Free energy of a lattice gas with plaquette interactions

Each site of the infinite square lattice is empty (0) or occupied (1). Every 2×2 block has Boltzmann weight 2 with no particle, one particle, just a pair along y or just a diagonal pair; 1 with four particles; and is otherwise forbidden. Bound κ = lim Z^(1/N), where Z sums these weights on a rectangle of N sites with free boundaries. The free energy per site is −kT ln κ.

Bounds are rounded outwards (lower ones down, upper ones up), and the gaps between them come from the printed numbers.

Let λₙ and μₙ be the growth factors of Z per row on an open strip and on a cylinder, with rows of n sites along y. Building Z column by column instead uses a matrix S that is symmetric, because the weights are mirror symmetric. It is also positive semidefinite, by Schur's product theorem, since the matrix of weights between the left and right sides of a plaquette is. Rayleigh's principle for S, with half of a strip as trial vector, gives κ^(n−m) ≥ λₙ/λₘ for any m < n, and tr Sⁿ gives κⁿ ≤ μₙ (Calkin–Wilf).

Each growth factor is the top eigenvalue of a transfer matrix T. Rows equivalent under spatial symmetry form one class. Entry (i, j) sums the weights of all rows of class j that can follow one of class i. Rows that are forbidden, or that nothing can follow, are left out.

Strip of 1, on 0, 1: T = [1 1; 1 1], so λ₁ = 2.
Strip of 2, on 00, 01, 11: T = [2 4 2; 2 2 0; 2 0 1] has the characteristic factor x³ − 5x² − 4x + 12, so λ₂ ≈ 5.3280.
Cylinder of 2, joined both ways round, on 00, 01, 11: T = [4 8 4; 4 4 0; 4 0 1] has the characteristic factor x³ − 9x² − 24x + 80, so μ₂ ≈ 10.556.
Strip of 3, on 000, 001, 010, 011, 101, 111: T = [4 8 4 8 4 4; 4 4 4 4 0 0; 4 8 0 0 4 0; 4 4 0 0 0 0; 4 0 4 0 0 0; 4 0 0 0 0 1] maps (8, 5, 5, 3, 3, 2) to (136, 84, 84, 52, 52, 34), so 84/5 ≤ λ₃ ≤ 52/3. Numerically, λ₃ ≈ 16.967.
Cylinder of 3, on 000, 001, 011, 111: T = [8 24 24 8; 8 16 8 0; 8 8 0 0; 8 0 0 1] maps (29, 18, 11, 7) to (984, 608, 376, 239), so 608/18 ≤ μ₃ ≤ 376/11. Numerically, μ₃ ≈ 33.910.
Strip of 4, on 0000, 0001, 0010, 0011, 0101, 0110, 0111, 1001, 1011, 1111: T = [8 16 16 16 16 8 16 8 16 8; 8 8 16 8 8 8 8 0 0 0; 8 16 8 8 8 0 0 8 8 0; 8 8 8 8 0 0 0 0 0 0; 8 8 8 0 8 0 0 0 0 0; 8 16 0 0 0 0 0 8 0 0; 8 8 0 0 0 0 0 0 0 0; 8 0 16 0 0 8 0 0 0 0; 8 0 8 0 0 0 0 0 0 0; 8 0 0 0 0 0 0 0 0 1] maps (34, 21, 21, 13, 13, 13, 8, 13, 8, 5) to (1864, 1152, 1152, 712, 712, 712, 440, 712, 440, 277), so 712/13 ≤ λ₄ ≤ 277/5. Numerically, λ₄ ≈ 54.839.
Cylinder of 4, on 0000, 0001, 0011, 0101, 0111, 1111: T = [16 64 64 32 64 16; 16 48 32 16 16 0; 16 32 16 0 0 0; 16 32 0 16 0 0; 16 16 0 0 0 0; 16 0 0 0 0 1] maps (34, 21, 13, 13, 8, 5) to (3728, 2304, 1424, 1424, 880, 549), so 1424/13 ≤ μ₄ ≤ 880/8. Numerically, μ₄ ≈ 109.67.
Cylinder of 5, on 00000, 00001, 00011, 00101, 00111, 01011, 01111, 11111: T = [32 160 160 160 160 160 160 32; 32 128 96 96 64 64 32 0; 32 96 64 32 32 0 0 0; 32 96 32 64 0 32 0 0; 32 64 32 0 0 0 0 0; 32 64 0 32 0 0 0 0; 32 32 0 0 0 0 0 0; 32 0 0 0 0 0 0 1] maps (55, 34, 21, 21, 13, 13, 8, 5) to (19520, 12064, 7456, 7456, 4608, 4608, 2848, 1765), so 1765/5 ≤ μ₅ ≤ 2848/8. Numerically, μ₅ ≈ 354.89.

Each eigenvalue lies between a Rayleigh quotient and the largest ratio (Tv)ᵢ/vᵢ of a positive vector (Collatz–Wielandt), and what follows uses those enclosures unrounded, or the exact values. The table takes the best m, and gives the least gap so far in ln κ over the estimated entropy, Δ ≈ 0.481 per site.
n | m | κ ≥ | κ ≤ | gap/Δ | time
2 | 1 | 2.6640 | 3.2490 | 41% | <0.01 s
3 | 2 | 3.1844 | 3.2368 | 3.4% | <0.01 s
4 | 3 | 3.2321 | 3.2362 | 0.26% | <0.01 s
5 | 4 | 3.23574 | 3.23608 | 0.022% | <0.01 s
6 | 5 | 3.236040 | 3.236069 | 0.0019% | <0.01 s
7 | 6 | 3.2360656 | 3.2360680 | 0.00015% | <0.01 s
8 | 7 | 3.23606778 | 3.23606798 | 1.3×10⁻⁵% | <0.01 s
9 | 8 | 3.236067960733 | 3.236067977587 | 1.1×10⁻⁶% | <0.01 s

The trial vector may also weight the states 0, 1 along each side of the strip: (2, 1) lifts √(λ₃/λ₁) from 2.9126 to 3.1087, and (1, 0) lifts λ₄/λ₃ from 3.232142361236 to 3.236067977499. Strips and cylinders with rows along x give 3.23595 ≤ κ ≤ 3.23609 up to n = 10.

Altogether 3.236067977499 ≤ κ ≤ 3.236067977587, so 1.174359005619 ≤ ln κ ≤ 1.174359005647. With all weights raised to the powers 1 ∓ 0.0002, μ₈ gives κ ≤ 3.235619395462 and κ ≤ 3.236516624021. As ln κ is convex in that power, chords to κ ≥ 3.236067977499 bound its slope, the mean log weight per site: 0.6931454 ≤ ⟨ln w⟩ ≤ 0.6931490. So the entropy has 0.4812100 ≤ ln κ − ⟨ln w⟩ ≤ 0.4812137.